A waveguide of width 4 with one bulge

x | 0 | 2 | 3 | 4 | 7 | 11 | 14 | 15 | 16 | 17 | 18
ceiling | 4 | 2 | 2 | 1 | 4 | 3 | 4 | 3 | 4 | 2 | 2
floor | 0 | 0 | −1 | −1 | 0 | 1 | 1 | 0 | −2 | −3 | −2

Two hard walls run straight between these heights, and level beyond them. Bound the eigenvalues λₙ of −∇² below the continuum.

Bounds are rounded outwards (lower ones down, upper ones up).

The continuum's edge is π²/16 = 0.6168503. A cross-section of width w costs at least V = π²/w², so the lowest level of −f″ + Vf is a lower bound. Trial states f(x) times the local transverse ground state instead see W = V + (π²(a² + ab + b²)/3 + (a − b)²/4)/w², where a and b are the floor's and ceiling's slopes. So every level of −f″ + Wf is an upper bound (Born–Huang).

x | w | a, b | Ww²
0 to 2 | 4 to 2 | 0, −1 | 4π²/3 + 1/4 = 13.41
2 to 3 | 2 to 3 | −1, 0 | 4π²/3 + 1/4 = 13.41
3 to 4 | 3 to 2 | 0, −1 | 4π²/3 + 1/4 = 13.41
4 to 7 | 2 to 4 | 1/3, 1 | 40π²/27 + 1/9 = 14.73
7 to 11 | 4 to 2 | 1/4, −1/4 | 49π²/48 + 1/16 = 10.14
11 to 14 | 2 to 3 | 0, 1/3 | 28π²/27 + 1/36 = 10.26
14 to 15 | 3 | −1, −1 | 2π² = 19.74
15 to 16 | 3 to 6 | −2, 1 | 2π² + 9/4 = 21.99
16 to 17 | 6 to 5 | −1, −2 | 10π²/3 + 1/4 = 33.15
17 to 18 | 5 to 4 | 1, 0 | 4π²/3 + 1/4 = 13.41

At the energy edge − κ², the solution that decays on the left starts with f′/f = κ. By Sturm, a level lies lower exactly if f has a node or ends with f′/f < −κ. In unit steps, integrate with each step's least V at κ = 0.25, and with its largest W at κ = 0. The integration carries unrounded values.

to x | w there | least V | f′/f | largest W | f′/f
1 | 3 | 0.617 | 0.250 | 1.490 | 0.685
2 | 2 | 1.097 | 0.587 | 3.352 | 1.605
3 | 3 | 1.097 | 0.699 | 3.352 | 1.652
4 | 2 | 1.097 | 0.728 | 3.352 | 1.654
5 | 8/3 | 1.388 | 0.880 | 3.683 | 1.748
6 | 10/3 | 0.888 | 0.659 | 2.072 | 1.247
7 | 4 | 0.617 | 0.438 | 1.326 | 0.905
8 | 7/2 | 0.617 | 0.349 | 0.828 | 0.597
9 | 3 | 0.806 | 0.440 | 1.126 | 0.684
10 | 5/2 | 1.097 | 0.656 | 1.622 | 0.953
11 | 2 | 1.579 | 0.957 | 2.534 | 1.353
12 | 7/3 | 1.813 | 1.103 | 2.566 | 1.393
13 | 8/3 | 1.388 | 0.941 | 1.885 | 1.152
14 | 3 | 1.097 | 0.779 | 1.443 | 0.944
15 | 3 | 1.097 | 0.746 | 2.193 | 1.227
16 | 6 | 0.274 | 0.239 | 2.443 | 1.343
17 | 5 | 0.274 | −0.056 | 1.326 | 0.917
18 | 4 | 0.395 | −0.239 | 0.838 | 0.606

The first ends above −0.25 with no node, so no level is below 0.5543. The second fails to show binding. These and finer steps give these levels, where with V only the first is a bound:

step | levels with V | with W
1 | 0.5564 | unbound
1/4 | 0.5958 | unbound
1/32 | 0.6068 | unbound

Neumann cuts at x = 0 and 18 leave level 1 at or above 0.7922, so no level lies below the edge. The stepped V also has one spurious level.